A Delsarte–Yudin test of an eigenspace embedding of the doubly truncated Witt graph as a ground state of 1/r² on S²⁰

N = 330 classical particles lie on the unit sphere in ℝ²¹, and r is the chord between two. The energy E sums 1/r² over all 54285 pairs, and E₀ is its minimum. The candidate is the vertices of the doubly truncated Witt graph, which is distance-regular with intersection array {7, 6, 4, 4; 1, 1, 1, 6}, projected on the eigenspace −4 of its adjacency matrix and normalized.

Bounds are rounded outwards (lower ones down, upper ones up). Unlike other decimals, differences from a bound (also as percentages) use its printed value, and shares of the slack are rounded so that they add up.

A vertex has 7, 42, 168, 112 others at graph distances 1, 2, 3, 4. The eigenvalue equation for the inner products t_i at distance i reads 7t₁ = −4, 1 + 6t₂ = −4t₁, t₁ + 2t₂ + 4t₃ = −4t₂, t₂ + 2t₃ + 4t₄ = −4t₃, so they are −4/7, 3/14, −5/28, 3/14. Their squares sum to 110/7 over all vertices, which confirms the dimension 330/(110/7) = 21.

With t = x·y = 1 − r²/2, a pair has f(t) = 1/(2 − 2t). The zonal polynomials of S²⁰ are P₁ = t, P₂ = (21t² − 1)/20, P₃ = (23t³ − 3t)/20, P₄ = (575t⁴ − 138t² + 3)/440, P₅ = (135t⁵ − 50t³ + 3t)/88, … Decimals are calculated from unrounded values, and then rounded.
t | partners n | f | P₂ | P₃ | P₄ | P₅
−4/7 | 7 | 7/22 | 41/140 | −221/1715 | 4201/96040 | −233/33614
−5/28 | 168 | 14/33 | −37/2240 | 1777/87808 | −0.0018542 | −0.0031309
3/14 | 154 | 7/11 | −1/560 | −1143/54880 | −7419/1536640 | 10359/4302592
So E/N = ½ Σ n f = 343/4. The candidate's structure factors S_k = 1 + Σ n P_k are S₁ = 0, S₂ = 0, S₃ = 2277/7840, S₄ = 22055/87808, S₅ = 279675/351232, so it's a 2-design. Any configuration's S_k are sums of squares, and for h = Σ c_k P_k,
2E/N = 330c₀ − h(1) + Σ n (f − h) + Σ_(k≥1) c_k S_k.
A bound needs h ≤ f and c₁, c₂, … ≥ 0.

Interpolating f at its own −4/7, −4/7, −5/28, −5/28, 3/14, 3/14 gives Newton coefficients 7/22, 49/242, 686/3993, 19208/131769, 0.185526, 0.236124, and h = 0.526925 + 0.574463 P₁ + 0.591798 P₂ + 0.536194 P₃ + 0.374278 P₄ + 0.153918 P₅. It proves E₀/N ≥ 85.563, and misses the candidate by (c₃S₃ + c₄S₄ + c₅S₅)/2 ≈ 0.19.

In an ideal 4-design, the 329 partners would have Σt = −1, Σt² = 103/7, Σt³ = −1, Σt⁴ = 169/161. Radau quadrature puts them at −1 and the roots of 276t² + 11t − 12, that is at −1, −0.2294, 0.1895, with weights 0.4, 150.09, 178.51. Let h touch f nearby. The divided differences of f at −1, −1/4, −1/4, 1/5, 1/5 are
order 0: 1/4, 2/5, 2/5, 5/8, 5/8
order 1: 1/5, 8/25, 1/2, 25/32
order 2: 4/25, 2/5, 5/8
order 3: 1/5, 1/2
order 4: 1/4
Newton's products expand as
t + 1 = 1 + P₁
(t + 1)(t + 1/4) = 25/84 + (5/4) P₁ + (20/21) P₂
(t + 1)(t + 1/4)² = 15/112 + (255/368) P₁ + (10/7) P₂ + (20/23) P₃
(t + 1)(t + 1/4)²(t − 1/5) = 1/161 + (11/92) P₁ + (67/140) P₂ + (26/23) P₃ + (88/115) P₄
So h = 20323/38640 + (523/920) P₁ + (937/1680) P₂ + (21/46) P₃ + (22/115) P₄. The slack f − h = (1/4)(t + 1)(t + 1/4)²(t − 1/5)²/(1 − t) is nonnegative on [−1, 1). Hence E₀/N ≥ (330c₀ − h(1))/2 = (330 × 20323/38640 − 23/10)/2, and
85.632 ≤ E₀/N ≤ 85.750.

These bounds differ by 0.118, which is 11% of the 1.07 saved over random positions. Of the slack, 12.5% comes from t = −4/7, 9.2% from t = −5/28, 1.1% from t = 3/14, 56.7% from S₃ and 20.5% from S₄.

Lower degrees give 82.0 (degree 1, contacts at −0.003), 83.9 (degree 2, contacts at −1, 0.042) and 85.59 (degree 3, contacts at −0.246, 0.181).